Ground-state conditions on ⟨X⟩ for the transverse-field Ising ferromagnet on the body-centred cubic lattice, h = 10

Spins 1/2 with Pauli matrices X, Y, Z sit on the infinite body-centred cubic lattice. Its 3D cell has one site (A), and A(1,0,0) is A shifted by (1,0,0) cells. Each cell's four bonds are equivalent, with J = −1: A–A(1,0,0), A–A(0,1,0), A–A(0,0,1), A–A(1,1,1).
H = Σ J ZᵢZⱼ − h Σ Xᵢ counts each bond once, with h = 10. Bound x, the mean of ⟨X⟩ over the sites, from both sides, for every periodic state that has the least energy per site, e.

Bounds and ranges are rounded outwards (lower ends down, upper ends up). Widths and percentages come from the printed numbers.

Let z be the mean of ⟨ZZ⟩ over the bonds and x that of ⟨X⟩ over the sites. Then e = −4z − 10x. A ground state is stationary, ⟨[H, O]⟩ = 0 for any local O. It is also stable, ⟨P†[H, P]⟩ ≥ 0, as no local operator P can lower its energy (Bratteli–Kishimoto–Robinson). Both conditions are linear in the state, so they survive averaging over symmetries.

Call A site 0 and its neighbours A(1,0,0), A(−1,0,0), A(0,1,0), A(0,−1,0), A(0,0,1), A(0,0,−1), A(1,1,1), A(−1,−1,−1) sites 1 to 8. Then
  [H, Z₀]/2i = 10Y₀
  [H, Y₀]/2i = −10Z₀ + X₀Z₁ + X₀Z₂ + X₀Z₃ + X₀Z₄ + X₀Z₅ + X₀Z₆ + X₀Z₇ + X₀Z₈
For P = aZ₀ + ibY₀, stability reads a²(10x) + 2ab(10) + b²(10x + 8z) ≥ 0 for all real a and b. So x > 0 and, since |⟨ZZ⟩| ≤ 1, the determinant gives 10x² + 8x ≥ 10. That alone proves x ≥ 0.677.
Stationarity of Y₀Z₁, with equivalent strings merged, is
  x + 10⟨Y₀Y₁⟩ − 10z + ⟨X₀Z₁Z₂⟩ + 3⟨X₀Z₁Z₃⟩ + 3⟨X₀Z₁Z₄⟩ = 0.

Any state bounds e from above. These repeat a unit along the given cell vectors, perhaps with commuting or disjoint gates on top, so that interval arithmetic can evaluate them on the infinite lattice.
optimized unit | repeated by | e ≤
one unentangled spin | (1,0,0) (0,1,0) (0,0,1) | −10 + 10⁻⁶
one spin with 4 commuting gates exp(−iθSᶻSᶻ), one a bond, in local axes | (1,0,0) (0,1,0) (0,0,1) | −10.0986
one 16-site cluster | (3,2,2) (1,0,−2) (0,2,0) | −10.0510
one 16-site cluster joined by four 4-site gates | (2,2,2) (2,−1,0) (1,2,−1) | −10.0747

The matrix ⟨P†Q⟩ over any list of operators is positive semidefinite in every state. A ground state averaged over symmetries keeps its energy, so entries can be equated under translations and 48 point operations, and many vanish or coincide by spin symmetries and time reversal. Optimizing over the remaining entries, or moments, is a semidefinite program, whose dual certificate is verified in interval arithmetic. The list is centred on A, with 1 included, and reach is the sum of an operator's sites' distances from the centre, in bonds. This positivity uses X, Y, Z to reach 3 (273); H's own bond strings to reach 3 (64); other Pauli strings on bonds to reach 1 (64). Stability uses X, Y, Z to reach 2 (105); bond strings to reach 1 (72). The equations come from those short products O of two listed operators whose commutator needs no new moment. Each row minimizes and maximizes x, and also e where no trial energy is assumed.
row | constraints | moments | equations | x | width, of the possible 2 | e | seconds for x
1 | positivity, and e at most the unentangled state's | 282 | 0 | 0.939 to 1.000 | 3.1% | ≥ −10.1059 | 3
2 | positivity, and e at most the best trial state's | 282 | 0 | 0.979 to 0.994 | 0.75% | ≥ −10.1059 | 3
3 | positivity and stationarity, with no trial state | 282 | 7 | −0.989 to 0.989 | 99% | −10.1059 to 10.1059 | 2
4 | row 3, and stability for P on one site | 282 | 7 | 0.963 to 0.989 | 1.3% | −10.1059 to −10.0016 | 2
5 | row 3, and stability for sums of one-site operators | 297 | 13 | 0.986 to 0.989 | 0.15% | −10.1059 to −10.1007 | 3
6 | row 5, with bond strings in those sums | 654 | 58 | 0.987 to 0.989 | 0.10% | −10.1058 to −10.1044 | 5
7 | row 6 without stationarity | 654 | 0 | 0.986 to 0.990 | 0.20% | −10.1059 to −10.1040 | 5
8 | row 6, and e at most the best trial state's | 654 | 58 | 0.987 to 0.989 | 0.10% | ≥ −10.1058 | 5
9 | row 8 with longer lists | 795 | 58 | 0.987 to 0.989 | 0.10% | ≥ −10.1058 | 11

Row 9 takes H's own bond strings to reach 5 (216) for positivity. The trial energy alone (row 2) leaves a window of 0.015, stability and stationarity alone (row 6) leave 0.002, and together (row 8) they leave 0.002. With no wavefunction at all, the conditions prove e ≤ −10.1044, which beats every trial state here.

The rows' certificates aren't printed. Row 6 gives the best lower bound on e, and row 6 the best upper one. So −10.1058 ≤ e ≤ −10.1044. Quantum Monte Carlo on 1000 sites at temperature 1/10 gives an uncertified −10.1041 ± 0.0035, which is 0.0003 above the upper bound, but within its error of it.
The result is 0.987 ≤ x ≤ 0.989, from row 6. The unentangled state has 1.000, which is ruled out, and the best trial state has 0.990, which is ruled out. Row 8 also bounds other symmetry-averaged means:
mean | proved range
z | 0.054 to 0.057
ZZ on A–A(1,1,0) (2 steps apart) | 0.016 to 0.020
ZZ on A–A(1,−1,0) (2 steps apart) | 0.008 to 0.012
ZZ on A–A(2,1,0) (3 steps apart) | 0.000 to 0.007
ZZ on A–A(2,−1,0) (3 steps apart) | −0.002 to 0.006
ZZ on A–A(2,2,0) (4 steps apart) | −0.007 to 0.011

At other fields, row 6 needs no trial state to give:
h | x | e | width of e's range, relative to its lower end
4 | 0.508 to 0.907 | −5.0143 to −4.2516 | 15%
6 | 0.775 to 0.962 | −6.3177 to −6.1781 | 2.2%
8 | 0.971 to 0.981 | −8.1393 to −8.1328 | 0.080%
12 | 0.992 to 0.993 | −12.0865 to −12.0859 | 0.0050%
14 | 0.994 to 0.995 | −14.0734 to −14.0730 | 0.0028%
18 | 0.996 to 0.997 | −18.0565 to −18.0562 | 0.0017%